Temple's inequality for two electrons on a graph of seven sites and ten bonds

The bonds ⟨ij⟩ are 1–2, 1–3, 2–3, 2–4, 3–4, 4–5, 4–6, 5–6, 5–7, 6–7. An up and a down electron hop with amplitude −t, and have energy U on the same site and V on bonded sites. Enclose the lowest eigenvalue E₀ for
  (a) t = 3 on 2–4, 3–4, 4–5, 4–6 and 1 elsewhere; U = 3; V = −1
  (b) t = 2 on 2–3, 5–6 and 1 elsewhere; U = 8; V = −4

Bounds on energies and overlaps are rounded outwards (lower ones down, upper ones up). Percentages come from the rounded numbers as printed.

(a) Let ψ depend on the particles' sites, in the order named. No off-diagonal element is positive, so by Perron–Frobenius some ground state is nonnegative and has every symmetry. Up to the site permutations (1 7)(2 5 3 6) and (2 3), and exchanging the electrons, the amplitudes (with their weights) are ψ₁ on [1,1] (2), ψ₂ on [1,2] (8), ψ₃ on [1,4] (4), ψ₄ on [1,5] (8), ψ₅ on [1,7] (2), ψ₆ on [2,2] (4), ψ₇ on [2,3] (4), ψ₈ on [2,4] (8), ψ₉ on [2,5] (8), ψ₁₀ on [4,4] (1). The weight w counts the configurations that share an amplitude. H is symmetric for the squared norm Σ wψ², and ⟨H⟩ = Σ wψ(Hψ)/Σ wψ². On the amplitudes, H acts as
  (Hψ)₁ = 3ψ₁ − 4ψ₂
  (Hψ)₂ = −ψ₁ − 2ψ₂ − 3ψ₃ − ψ₆ − ψ₇
  (Hψ)₃ = −6ψ₂ − 6ψ₄ − 2ψ₈
  (Hψ)₄ = −3ψ₃ − ψ₄ − ψ₅ − 2ψ₉
  (Hψ)₅ = −4ψ₄
  (Hψ)₆ = −2ψ₂ + 3ψ₆ − 2ψ₇ − 6ψ₈
  (Hψ)₇ = −2ψ₂ − 2ψ₆ − ψ₇ − 6ψ₈
  (Hψ)₈ = −ψ₃ − 3ψ₆ − 3ψ₇ − 2ψ₈ − 6ψ₉ − 3ψ₁₀
  (Hψ)₉ = −2ψ₄ − 6ψ₈ − 2ψ₉
  (Hψ)₁₀ = −24ψ₈ + 3ψ₁₀

Delete row and column 8. What is left maps (1, 2, 3, 2, 1, 1, 1, 1, 1) to (−5, −16, −24, −14, −8, −3, −7, −6, 3), so none of its levels is below the smallest entry-by-entry ratio of the second vector to the first (Barta). By interlacing, the second level of these equations is at least β = −8. Then ⟨(H − E₀)(H − β)⟩ ≥ 0 gives E₀ ≥ ⟨H⟩ − σ²/(β − ⟨H⟩), for a state of variance σ² with ⟨H⟩ < β (Temple), while E₀ ≤ ⟨H⟩.

ψ = (0, 0, 1, 0, 0, 1, 2, 3, 2, 4) has Hψ = (0, −6, −6, −7, 0, −19, −22, −40, −22, −60), and
  ⟨ψ|ψ⟩ = 4 + 4 + 16 + 72 + 32 + 16 = 144
  ⟨ψ|Hψ⟩ = −24 − 76 − 176 − 960 − 352 − 240 = −1828
  ⟨Hψ|Hψ⟩ = 288 + 144 + 392 + 1444 + 1936 + 12800 + 3872 + 3600 = 24476
So ⟨H⟩ = −1828/144 = −457/36 ≤ −12.6944 and σ² = 24476/144 − (1828/144)² ≈ 8.8233. In terms of the three sums, Temple's bound is (β⟨ψ|Hψ⟩ − ⟨Hψ|Hψ⟩)/(β⟨ψ|ψ⟩ − ⟨ψ|Hψ⟩), so E₀ ≥ [−8·(−1828) − 24476]/[−8·144 + 1828] = −2463/169 ≥ −14.5740.

ψ = (0, 1, 2, 1, 0, 3, 4, 7, 4, 10) has Hψ = (−4, −15, −26, −15, −4, −43, −54, −91, −52, −138), and
  ⟨ψ|ψ⟩ = 8 + 16 + 8 + 36 + 64 + 392 + 128 + 100 = 752
  ⟨ψ|Hψ⟩ = −120 − 208 − 120 − 516 − 864 − 5096 − 1664 − 1380 = −9968
  ⟨Hψ|Hψ⟩ = 32 + 1800 + 2704 + 1800 + 32 + 7396 + 11664 + 66248 + 21632 + 19044 = 132352
So ⟨H⟩ = −9968/752 = −623/47 ≤ −13.2553 and σ² = 132352/752 − (9968/752)² ≈ 0.2965. Then E₀ ≥ [−8·(−9968) − 132352]/[−8·752 + 9968] = −3288/247 ≥ −13.3118. This state's squared overlap with the ground state is at least (β − ⟨H⟩)/(β − E₀) (Eckart), and so by the lower bound at least 0.989.

Hence −13.3118 ≤ E₀ ≤ −13.2553, a gap of 0.46% of the trial energy's depth below the best unsymmetrized configuration (at −1). Numerically (uncertified) E₀ ≈ −13.2782, so the lower bound has 59% of the slack.

(b) Now
  (Hψ)₁ = 8ψ₁ − 4ψ₂
  (Hψ)₂ = −ψ₁ − 6ψ₂ − ψ₃ − ψ₆ − ψ₇
  (Hψ)₃ = −2ψ₂ − 2ψ₄ − 2ψ₈
  (Hψ)₄ = −ψ₃ − 2ψ₄ − ψ₅ − 2ψ₉
  (Hψ)₅ = −4ψ₄
  (Hψ)₆ = −2ψ₂ + 8ψ₆ − 4ψ₇ − 2ψ₈
  (Hψ)₇ = −2ψ₂ − 4ψ₆ − 4ψ₇ − 2ψ₈
  (Hψ)₈ = −ψ₃ − ψ₆ − ψ₇ − 6ψ₈ − 2ψ₉ − ψ₁₀
  (Hψ)₉ = −2ψ₄ − 2ψ₈ − 4ψ₉
  (Hψ)₁₀ = −8ψ₈ + 8ψ₁₀

Delete row and column 8. What is left maps (2, 5, 2, 1, 1, 2, 5, 1, 1) to (−4, −41, −12, −7, −4, −14, −38, −6, 8), so β = −41/5.

ψ = (1, 2, 2, 1, 0, 2, 4, 4, 2, 2) has Hψ = (0, −21, −14, −8, −4, −12, −36, −38, −18, −16), and
  ⟨ψ|ψ⟩ = 2 + 32 + 16 + 8 + 16 + 64 + 128 + 32 + 4 = 302
  ⟨ψ|Hψ⟩ = −336 − 112 − 64 − 96 − 576 − 1216 − 288 − 32 = −2720
  ⟨Hψ|Hψ⟩ = 3528 + 784 + 512 + 32 + 576 + 5184 + 11552 + 2592 + 256 = 25016
So ⟨H⟩ = −2720/302 = −1360/151 ≤ −9.0066 and σ² = 25016/302 − (2720/302)² ≈ 1.7152. Then E₀ ≥ [−(41/5)·(−2720) − 25016]/[−(41/5)·302 + 2720] = −2260/203 ≥ −11.1331.

ψ = (2, 9, 6, 3, 1, 6, 14, 15, 7, 7) has Hψ = (−20, −82, −54, −27, −12, −56, −128, −137, −64, −64), and
  ⟨ψ|ψ⟩ = 8 + 648 + 144 + 72 + 2 + 144 + 784 + 1800 + 392 + 49 = 4043
  ⟨ψ|Hψ⟩ = −80 − 5904 − 1296 − 648 − 24 − 1344 − 7168 − 16440 − 3584 − 448 = −36936
  ⟨Hψ|Hψ⟩ = 800 + 53792 + 11664 + 5832 + 288 + 12544 + 65536 + 150152 + 32768 + 4096 = 337472
So ⟨H⟩ = −36936/4043 ≤ −9.1357 and σ² = 337472/4043 − (36936/4043)² ≈ 0.0080. Then E₀ ≥ [−(41/5)·(−36936) − 337472]/[−(41/5)·4043 + 36936] ≥ −9.1444. This state's squared overlap with the ground state is at least 0.990.

Hence −9.1444 ≤ E₀ ≤ −9.1357, a gap of 0.17% of the trial energy's depth below the best unsymmetrized configuration (at −4). Numerically E₀ ≈ −9.13652, so the lower bound has 91% of the slack.